Freezing one spin at a time: a lower bound for a 12-site piece of the triangular lattice in the Hubbard model

The sites, with one orbital each, lie on a triangular grid:

 1   2   3       4
   5   6   7   8   9
10  11          12

The 19 nearest-neighbour bonds are 1–2–3, 5–6–7–8–9, 10–11, 1–5, 2–5, 2–6, 3–6, 3–7, 4–8, 4–9, 5–10, 5–11, 6–11, 8–12 and 9–12. The Hamiltonian is H = −t Σ hᵢⱼ + U Σ nᵢ↑nᵢ↓, where hᵢⱼ = Σσ (c†ᵢσ cⱼσ + h.c.) hops along a bond. Here t = 1 and U = 1, so energies are in units of t.

We bound E₀, the lowest energy of this finite lattice model with 12 electrons, from below using only 12×12 matrices.

Bounds are rounded outwards (lower ones down, upper ones up), unless marked “about”. Gaps and percentages come from the printed numbers.

The one-electron levels are −3.632, −2.687, −1.604, −0.972, 0, 0.231, 0.576, 1.195, 1.317, 1.584, 1.838 and 2.152, so 12 free electrons close a shell below a gap of 0.345. Minimizing the one-body part and the interaction separately gives about −17.33. From above, the best determinant found gives −14.163 and a Lanczos vector of spin 0 over 853,776 determinants gives E₀ ≤ −14.333, a correlation energy of 0.170.

Every multiplet has a state with six electrons of each spin. Write H = H↑ + H↓, where H↑ has the up spins' one-body terms and half of the interaction. The down electrons don't move in H↑ (a Falicov–Kimball model), so its minimum is found by freezing them on six sites, raising those by 0.5, and filling the lowest six levels. H↓ has the same minimum. There are 924 patterns, in 672 symmetry classes, and all were bounded in interval arithmetic in 0.03 s. These are the lowest eight and the highest two. A bond is cut if just one of its ends holds a frozen electron.

frozen on | equivalent patterns | bonds cut | moving electrons there | energy ≥
{3, 5, 6, 8, 9, 10} | 1 | 14 | 2.06 | −7.5427
{3, 5, 6, 9, 10, 11} | 1 | 9 | 2.15 | −7.5296
{5, 6, 8, 9, 10, 11} | 1 | 10 | 2.10 | −7.5265
{3, 5, 6, 8, 9, 11} | 1 | 13 | 2.10 | −7.5198
{2, 5, 6, 8, 9, 10} | 1 | 13 | 2.09 | −7.5191
{2, 3, 5, 6, 9, 10} | 1 | 10 | 2.17 | −7.5186
{3, 5, 8, 9, 10, 11} | 1 | 12 | 2.13 | −7.5182
{2, 3, 5, 8, 9, 11} | 1 | 14 | 2.08 | −7.5151
{1, 4, 7, 9, 11, 12} | 1 | 11 | 3.19 | −6.9612
{1, 4, 7, 8, 11, 12} | 1 | 10 | 3.19 | −6.9458

With {3, 5, 6, 8, 9, 10} frozen, the filled levels are −3.342, −2.396, −1.314, −0.896, 0 and 0.405, and the next is 1.000. Before rounding, the filled levels add up to the table's first energy, so E₀ ≥ 2×(−7.5427) = −15.0854. That closes 75% of the distance from −17.33 to the upper bound and leaves 443% of the correlation energy.

Nothing yet makes the frozen and the moving electrons share one density, as the two spins do at Sᶻ = 0 in any multiplet. Adding Σ wᵢ(nᵢ↑ − nᵢ↓) to H↑ and subtracting it from H↓ leaves H unchanged, and keeps the halves mirror images. A moving electron now pays wᵢ and a frozen one −wᵢ. The table gives mean densities per spin and site for the pattern above, each rounded on its own, and tuned values of w, with w₁ = 0.

equivalent sites | frozen | moving | trial state | w
1 | 0 | 0.70 | 0.56 | 0
2 | 0 | 0.53 | 0.45 | −0.05
3 | 1 | 0.36 | 0.39 | −0.07
4, 12 | 0 | 0.74 | 0.69 | 0.09
5 | 1 | 0.34 | 0.39 | −0.08
6 | 1 | 0.35 | 0.41 | −0.07
7 | 0 | 0.73 | 0.62 | 0.03
8 | 1 | 0.38 | 0.49 | −0.05
9 | 1 | 0.33 | 0.47 | −0.05
10 | 1 | 0.30 | 0.41 | −0.06
11 | 0 | 0.49 | 0.45 | −0.05

lowest patterns now | bonds cut | filled levels' sum ≥ | Σw over the pattern | energy ≥
{2, 4, 6, 7, 10, 11} | 11 | −7.3334 | −0.11 | −7.2234
{4, 5, 6, 8, 9, 10} | 11 | −7.4422 | −0.22 | −7.2222
{4, 6, 8, 9, 10, 11} | 9 | −7.4119 | −0.19 | −7.2219
{1, 2, 4, 7, 8, 9} | 8 | −7.2518 | −0.03 | −7.2218
{2, 4, 5, 6, 7, 10} | 11 | −7.3618 | −0.14 | −7.2218
{2, 3, 4, 5, 9, 11} | 12 | −7.4312 | −0.21 | −7.2212

So E₀ ≥ 2×(−7.2234) = −14.4468, and the gap shrinks by 85%, to 67% of the correlation energy. For other U and electron numbers N the same steps give:

U | N | a lowest pattern at w = 0 | bonds cut | E₀ ≥ | with tuned w | E₀ ≤ (determinant)
−4 | 12 | {1, 4, 6, 7, 10, 12} | 14 | −34.241 | −33.522 | −31.592
0.5 | 12 | {3, 5, 6, 9, 10, 11} | 9 | −16.164 | −15.814 | −15.740
2 | 12 | {3, 5, 6, 8, 9, 10} | 14 | −13.186 | −12.401 | −11.176
4 | 12 | {2, 3, 5, 8, 9, 11} | 14 | −10.241 | −9.479 | −6.820
8 | 12 | {2, 3, 5, 8, 9, 11} | 14 | −6.689 | −6.240 | −3.661
16 | 12 | {2, 3, 5, 8, 9, 11} | 14 | −3.641 | −3.546 | −1.864
1 | 6 | {1, 4, 12} | 6 | −15.445 | −15.134 | −15.031
1 | 8 | {4, 6, 10, 12} | 11 | −16.847 | −16.543 | −16.394
1 | 10 | {3, 6, 8, 9, 10} | 13 | −16.246 | −16.005 | −15.629
1 | 14 | {1, 2, 5, 6, 8, 9, 11} | 10 | −12.872 | −12.200 | −11.931
1 | 16 | {1, 2, 3, 5, 6, 7, 8, 11} | 5 | −9.179 | −8.736 | −8.391
1 | 18 | {2, 3, 4, 5, 6, 7, 8, 11, 12} | 7 | −4.896 | −4.519 | −4.286